A lower bound worked in full for the vinylidene radical anion (H₂CC⁻) with C1–H1 at 1.6 Å, (3e, 3o)

The model geometry is planar C2v, with these bond lengths in Å: C1–C2 1.34; C1–H1, C1–H2 1.12. Angle: H1–C1–H2 111°. From there C1–H1 is set to 1.6 Å, the pieces moving rigidly. H is the Coulomb Hamiltonian of 3 electrons in the 3 natural orbitals of a ²A′ CASSCF/def2-SVP solution, with 6 inner orbitals (5 a′, 1 a″) kept full.

Orbitals (Cs labels; main atomic weights):
1 (a′): σ(C1–H1); H1 1s 48%, C1 2p 39%
2 (a′): mixed; C2 2p 75%, H1 1s 18%
3 (a′): σ*(C1–H1); C1 2p 36%, H1 1s 33%

With E_pq = Σ_σ a†_pσ a_qσ, and leaving out the constant energy of the nuclei and inner orbitals, H = Σ h_pq E_pq + ½ Σ (pq|rs)(E_pq E_rs − δ_qr E_ps). The integrals below, rounded to whole millihartrees (mEh), define this finite model, whose lower bounds say nothing about the continuum. Those not related to them by permutation symmetry are zero.
h₁₁ = −1016, h₂₂ = −605, h₃₃ = −573, h₁₂ = 19, h₁₃ = 44, h₂₃ = 98
(11|11) = 492, (22|22) = 428, (33|33) = 501, (11|22) = 306, (11|33) = 479, (22|33) = 326
(12|12) = 58, (13|13) = 127, (23|23) = 71
(11|12) = −49, (11|13) = −17, (11|23) = −75, (12|13) = −49, (12|22) = 50, (12|23) = 55, (12|33) = −32, (13|22) = −3, (13|23) = −27, (13|33) = −35, (22|23) = 55, (23|33) = −64

Enclose its lowest doublet energy E by a trial state and a certificate short enough to check.

Energy bounds are rounded outwards (lower ones down, upper ones up), and floors on eigenvalues and the certificate's constant are rounded down. Gaps come from the printed energies.

The determinant Φ with occupations |210⟩ has E₀ = 2h₁₁ + h₂₂ + (11|11) + 2(11|22) − (12|12) = −1591. These orthogonal functions have its spin:
E₃₁²Φ/2, with coupling to Φ (13|13) = 127, lies −2h₁₁ + 2h₃₃ − (11|11) + (33|33) − 2(11|22) + 2(22|33) + (12|12) − (23|23) = 922 above it
E₂₁E₃₂Φ, with squared norm 2 and coupling to Φ −h₁₃ − (11|13) + 2(12|23) − (13|22) = 86
E₂₁E₃₁Φ, with coupling to Φ (12|13) = −49
E₃₁E₃₂Φ, with coupling to Φ (13|23) = −27
On Φ and these, H − E₀ has the lower triangle [0; 127, 922; 86, −61, 934; −49, 89, −101, 817; −27, 18, −90, −55, 761]. The coefficients 1, −0.15, −0.09, 0.06, 0.03 give E ≤ −1591 − 31.1757/1.0432 ≤ −1620.88. Full CI, which is numerically exact, gives E ≤ −1623.974, so the correlation energy E₀ − E is 32.974 mEh.

On 3 electrons, H is a sum over pairs of K = (h + h′)/2 + v, where h and h′ act on the pair's two electrons and v is their repulsion. A doublet has on average 1.5 singlet and 1.5 triplet pairs. Each costs at least K's lowest eigenvalue for its spin (the D condition). The normalized pair 11 has 2×(−1016)/2 + 492 = −524.0, and 12 has (−1016 − 605)/2 + 306 ± 58. Here are K's blocks, as rounded lower triangles, each with a floor on its eigenvalues that was proved by exact elimination.
Singlet 11, 12, 13, 22, 23, 33: [−524.0; −55.9, −446.5; 7.1, −75.0, −188.5; 58.0, 84.1, 77.8, −177.0; −69.3, 74.0, −49.5, 147.1, −192.0; 127.0, −38.2, −18.4, 71.0, −21.2, −72.0] ≥ −599.9
Triplet 12, 13, 23: [−562.5; 23.0, −442.5; 36.0, 4.5, −334.0] ≥ −571.9
So E ≥ −1.5×599.9 − 1.5×571.9 = −1757.7, a gap of 406% of the correlation energy.

Holes give the Q condition. The full shell has the Fock elements F₁₁ = −1016 + 492 + 2×306 − 58 + 2×479 − 127 = 861, F₂₂ = −605 + 428 + 2×306 − 58 + 2×326 − 71 = 958, F₃₃ = −573 + 501 + 2×479 − 127 + 2×326 − 71 = 1340, F₁₂ = −17, F₁₃ = −69 and F₂₃ = −12, and the energy tr(h + F) = 965. Its 3 holes have −F for h and the same repulsion, and form 1.5 singlet and 1.5 triplet pairs.
Singlet 11, 12, 13, 22, 23, 33: [−369.0; −57.3, −545.5; 24.7, −118.0, −494.5; 58.0, 82.7, 77.8, −530.0; −69.3, 86.5, −50.5, 86.3, −752.0; 127.0, −38.2, −0.7, 71.0, −82.0, −839.0] ≥ −928.9
Triplet 12, 13, 23: [−661.5; −20.0, −748.5; 23.5, 3.5, −894.0] ≥ −896.6
So E ≥ 965 − 1.5×928.9 − 1.5×896.6 ≥ −1773.3, a gap of 453%.

Subtracting squares first does better. Let γ_pq = ⟨E_pq⟩ and Γ_pq,rs = Σ_στ ⟨a†_pσ a†_qτ a_sτ a_rσ⟩ = Γ_qp,sr = Γ_rs,pq in a real state, so that ⟨H⟩ = Σ h_pq γ_pq + ½ Σ (pr|qs) Γ_pq,rs. ‖B‖² is ⟨B†B⟩ summed over any spin components, P†_pq = a†_p↑a†_q↓ + a†_q↑a†_p↓ (one term if p = q), and σ_pq = a†_p σ a_q with Pauli's matrices.
s₁ = ‖P†₁₁ − 0.68P†₁₂ − 0.21P†₂₃ + 0.19P†₃₃‖² = 2.0491 − 1.4624γ₁₁ − 0.5065γ₂₂ − 0.0802γ₃₃ + 1.36γ₁₂ − 0.2856γ₁₃ + 0.0798γ₂₃ + 0.5Γ₁₁,₁₁ + 0.4624Γ₁₂,₁₂ + 0.4624Γ₁₂,₂₁ + 0.0441Γ₂₃,₂₃ + 0.0441Γ₂₃,₃₂ + 0.01805Γ₃₃,₃₃ − 1.36Γ₁₁,₁₂ − 0.42Γ₁₁,₂₃ + 0.19Γ₁₁,₃₃ + 0.2856Γ₁₂,₂₃ + 0.2856Γ₁₂,₃₂ − 0.2584Γ₁₂,₃₃ − 0.0798Γ₂₃,₃₃
s₂ = ‖P†₁₃ − 0.28P†₁₂ − 0.05P†₂₃‖² = 2.1618 − 1.0784γ₁₁ − 0.0809γ₂₂ − 1.0025γ₃₃ + 0.1γ₁₂ − 0.028γ₁₃ + 0.56γ₂₃ + 0.0784Γ₁₂,₁₂ + 0.0784Γ₁₂,₂₁ + Γ₁₃,₁₃ + Γ₁₃,₃₁ + 0.0025Γ₂₃,₂₃ + 0.0025Γ₂₃,₃₂ − 0.56Γ₁₂,₁₃ + 0.028Γ₁₂,₂₃ − 0.56Γ₁₂,₃₁ + 0.028Γ₁₂,₃₂ − 0.1Γ₁₃,₂₃ − 0.1Γ₁₃,₃₂
s₃ = ‖P†₂₂ + 0.56P†₁₃ + 0.27P†₁₁ + 0.05P†₃₃‖² = 1.7026 − 0.3865γ₁₁ − γ₂₂ − 0.3161γ₃₃ − 0.3584γ₁₃ + 0.03645Γ₁₁,₁₁ + 0.3136Γ₁₃,₁₃ + 0.3136Γ₁₃,₃₁ + 0.5Γ₂₂,₂₂ + 0.00125Γ₃₃,₃₃ + 0.3024Γ₁₁,₁₃ + 0.27Γ₁₁,₂₂ + 0.0135Γ₁₁,₃₃ + 1.12Γ₁₃,₂₂ + 0.056Γ₁₃,₃₃ + 0.05Γ₂₂,₃₃
s₄ = ‖σ₁₃ − 0.16σ₃₁ − 0.12σ₂₂ + 0.06σ₂₁‖² = 0.0876γ₁₁ + 0.0432γ₂₂ + 3γ₃₃ − 0.0432γ₁₂ − 0.0072Γ₁₂,₁₂ − 0.0036Γ₁₂,₂₁ − 2.0512Γ₁₃,₁₃ − 1.0256Γ₁₃,₃₁ − 0.0432Γ₂₂,₂₂ − 0.36Γ₁₁,₂₃ + 0.96Γ₁₁,₃₃ + 0.0384Γ₁₂,₁₃ + 0.0432Γ₁₂,₂₂ + 0.4032Γ₁₂,₂₃ + 0.0192Γ₁₂,₃₁ + 0.2016Γ₁₂,₃₂

In ⟨H⟩ − 116s₁ − 156.1s₂ − 193.7s₃ − 77s₄, these coefficients change:
constant: −2.0491×116 − 2.1618×156.1 − 1.7026×193.7 ≥ −904.95
γ₁₁: −1016 + 1.4624×116 + 1.0784×156.1 + 0.3865×193.7 − 0.0876×77 ≈ −609.9
γ₂₂: −605 + 0.5065×116 + 0.0809×156.1 + 193.7 − 0.0432×77 ≈ −343.24
γ₃₃: −573 + 0.0802×116 + 1.0025×156.1 + 0.3161×193.7 − 3×77 ≈ −576.98
γ₁₂: 38 − 1.36×116 − 0.1×156.1 + 0.0432×77 ≈ −132.04
γ₁₃: 88 + 0.2856×116 + 0.028×156.1 + 0.3584×193.7 ≈ 194.92
γ₂₃: 196 − 0.0798×116 − 0.56×156.1 ≈ 99.33
Γ₁₁,₁₁: 246 − 0.5×116 − 0.03645×193.7 ≈ 180.94
Γ₁₂,₁₂: 306 − 0.4624×116 − 0.0784×156.1 + 0.0072×77 ≈ 240.68
Γ₁₂,₂₁: 58 − 0.4624×116 − 0.0784×156.1 + 0.0036×77 ≈ −7.6
Γ₁₃,₁₃: 479 − 156.1 − 0.3136×193.7 + 2.0512×77 ≈ 420.1
Γ₁₃,₃₁: 127 − 156.1 − 0.3136×193.7 + 1.0256×77 ≈ −10.87
Γ₂₂,₂₂: 214 − 0.5×193.7 + 0.0432×77 ≈ 120.48
Γ₂₃,₂₃: 326 − 0.0441×116 − 0.0025×156.1 ≈ 320.49
Γ₂₃,₃₂: 71 − 0.0441×116 − 0.0025×156.1 ≈ 65.49
Γ₃₃,₃₃: 250.5 − 0.01805×116 − 0.00125×193.7 ≈ 248.16
Γ₁₁,₁₂: −98 + 1.36×116 = 59.76
Γ₁₁,₁₃: −34 − 0.3024×193.7 ≈ −92.57
Γ₁₁,₂₂: 58 − 0.27×193.7 ≈ 5.7
Γ₁₁,₂₃: −98 + 0.42×116 + 0.36×77 = −21.56
Γ₁₁,₃₃: 127 − 0.19×116 − 0.0135×193.7 − 0.96×77 ≈ 28.43
Γ₁₂,₁₃: −150 + 0.56×156.1 − 0.0384×77 ≈ −65.54
Γ₁₂,₂₂: 100 − 0.0432×77 ≈ 96.67
Γ₁₂,₂₃: 110 − 0.2856×116 − 0.028×156.1 − 0.4032×77 ≈ 41.45
Γ₁₂,₃₁: −98 + 0.56×156.1 − 0.0192×77 ≈ −12.06
Γ₁₂,₃₂: −6 − 0.2856×116 − 0.028×156.1 − 0.2016×77 ≈ −59.02
Γ₁₂,₃₃: −54 + 0.2584×116 ≈ −24.03
Γ₁₃,₂₂: 110 − 1.12×193.7 ≈ −106.94
Γ₁₃,₂₃: −64 + 0.1×156.1 = −48.39
Γ₁₃,₃₂: −54 + 0.1×156.1 = −38.39
Γ₁₃,₃₃: −70 − 0.056×193.7 ≈ −80.85
Γ₂₂,₃₃: 71 − 0.05×193.7 ≈ 61.32
Γ₂₃,₃₃: −128 + 0.0798×116 ≈ −118.74
Sharing each, unrounded, among its equal moments gives new integrals, and a new K.
Singlet 11, 12, 13, 22, 23, 33: [−248.02; −4.43, −243.50; 3.46, −13.97, −184.22; 5.70, 21.67, −75.62, −102.29; −15.25, 39.95, −76.40, 112.90, −74.12; 28.43, −16.99, 11.75, 61.32, −48.85, −80.65] ≥ −253.11
Triplet 12, 13, 23: [−228.30; −1.91, −162.47; 1.51, −38.01, −205.11] ≥ −228.47
So E ≥ −904.95 − 1.5×253.11 − 1.5×228.47 = −1627.32, a gap of 10%, and with the short trial state −1627.32 ≤ E ≤ −1620.88.

What each square buys, with the weights optimized afresh each time:
square | E ≥ with those up to it | E ≥ with all but it
s₁ | −1690.0 | −1711.5
s₂ | −1658.5 | −1686.9
s₃ | −1640.3 | −1658.0
s₄ | −1627.3 | −1640.3

A semidefinite program over all squares of aa, a†a† and a†a (DQG) certifies −1625.104 (a gap of 3.4%, in 0.02 s). Adding T1 and T2′, the sums of two squares of cubic operators whose three-electron terms cancel, gives −1623.975 (exact but for rounding).